Frustrating spins 1/2 on an elongated square bipyramid

All 10 sites have spin s = 1/2. H = Σ J Sᵢ·Sⱼ over 20 bonds:
J = 2 on 1–2, 3–9, 5–10, 7–8
J = 1 on 1–5, 2–6, 2–9, 3–4, 3–7, 4–8, 5–6, 8–10
J = x on 1–4, 1–9, 2–3, 4–9, 5–8, 6–7, 6–10, 7–10
As x rises from 0, bound the first point x* at which the ground state's total spin changes.

Bounds are rounded outwards (lower ones down, upper ones up), and the intercepts and slopes of the states' lines are rounded up. Percentages come from the printed bounds.

Write H = A + xB. For x ≤ 0, Lieb–Mattis applies to the sublattices {1,4,6,7,9,10} and {2,3,5,8}, of spins 6×1/2 = 3 and 4×1/2 = 2, so S = 1. Let E be the lowest energy with S = 1, and F that of the other 5 sectors. Certified diagonalization (<0.1 s) gives, at x = 0:
S | multiplets | energy ≥ | slope ⟨B⟩ ≤
0 | 42 | −6.616 | 0.088
1 | 90 | −6.863 | 1.151
2 | 75 | −5.023 | 1.446
3 | 35 | −2.520 | 1.606
4 | 9 | 0.604 | 1.960
The one sector left out has energy ≥ 3.999.

Split B into solvable pieces, with S(…) summing spins:
  0.5 S(1,4,9)² ≥ 0.5×(1/2)×(3/2) = 0.375; likewise S(6,7,10)²
  S₂·S₃ ≥ −(1/2)×(1/2 + 1) = −0.75; likewise S₅·S₈
Subtract the squares' s(s+1) terms, 3×0.75 = 2.25. So B ≥ 2×0.375 − 2×0.75 − 2.25 = −3. By Weyl, F ≥ −6.616 − 3x while E's state at x = 0 gives E ≤ −6.862 + 1.151x, so x* ≥ 0.246/4.151 ≥ 0.0592.

E and F are concave, so they lie above their chords and below their states' lines ⟨A⟩ + x⟨B⟩. The spin holds while one of E's lines is under F's chords, and has changed once one of F's lines is under E's chords. A coarse scan first finds the spin changed at x = 0.5, so start there.
x = 0.5: E ≥ −6.465 with line −6.639 + 0.35x, and F ≥ −6.762 (S = 0) with line −6.442 − 0.636x.
  −6.862 + 1.151x minus F's chord is −0.246 at 0 and 0.4755 at 0.5, so x* ≥ 0.5×0.246/0.7215 ≥ 0.17.
  −6.442 − 0.636x minus E's chord is 0.421 at 0 and −0.295 at 0.5, so x* ≤ 0.5×0.421/0.716 ≤ 0.30.
x = 0.2: E ≥ −6.657 with line −6.836 + 0.897x, and F ≥ −6.631 (S = 0) with line −6.585 − 0.225x.
  [0, 0.2] is safe: at worst, at 0.2, −6.656 < −6.631.
  −6.836 + 0.897x minus F's chord is −0.0256 at 0.2 and 0.3745 at 0.5, so x* ≥ 0.2 + 0.3×0.0256/0.4001 ≥ 0.219.
  −6.585 − 0.225x minus E's chord is 0.027 at 0.2 and −0.2325 at 0.5, so x* ≤ 0.2 + 0.3×0.027/0.2595 ≤ 0.232.
x = 0.24: E ≥ −6.6222 with line −6.8227 + 0.8359x, and F ≥ −6.6405 (S = 0) with line −6.5723 − 0.2839x.
  −6.8227 + 0.8359x minus F's chord is −0.02452 at 0.2 and 0.018416 at 0.24, so x* ≥ 0.2 + 0.04×0.02452/0.042936 ≥ 0.2228.
  −6.5723 − 0.2839x minus E's chord is 0.02792 at 0.2 and −0.018236 at 0.24, so x* ≤ 0.2 + 0.04×0.02792/0.046156 ≤ 0.2242.
x = 0.2235: E ≥ −6.6362 with line −6.8286 + 0.8615x, and F ≥ −6.6361 (S = 0) with line −6.5779 − 0.2599x.
  −6.8286 + 0.8615x minus F's chord is −0.0253 at 0.2 and 0.00004525 at 0.2235, so x* ≥ 0.2 + 0.0235×0.0253/0.02534525 ≥ 0.2234.
  −6.5779 − 0.2599x minus E's chord is 0.00021235 at 0.2235 and −0.018076 at 0.24, so x* ≤ 0.2235 + 0.0165×0.00021235/0.01828835 ≤ 0.2237.

So 0.2234 ≤ x* ≤ 0.2237. The width is 0.13% of the lower end, and Weyl's bound reached 26% of that end. To first order in x, S = 0 would cross at (−6.616 + 6.863)/(1.151 − 0.088) ≈ 0.232. Classical spins start to cant near 0.215. Further diagonalization finds a ground state with S = 0 at x = 0.225, 0.5, 1, 1.5, 2, 3, 5 and 10.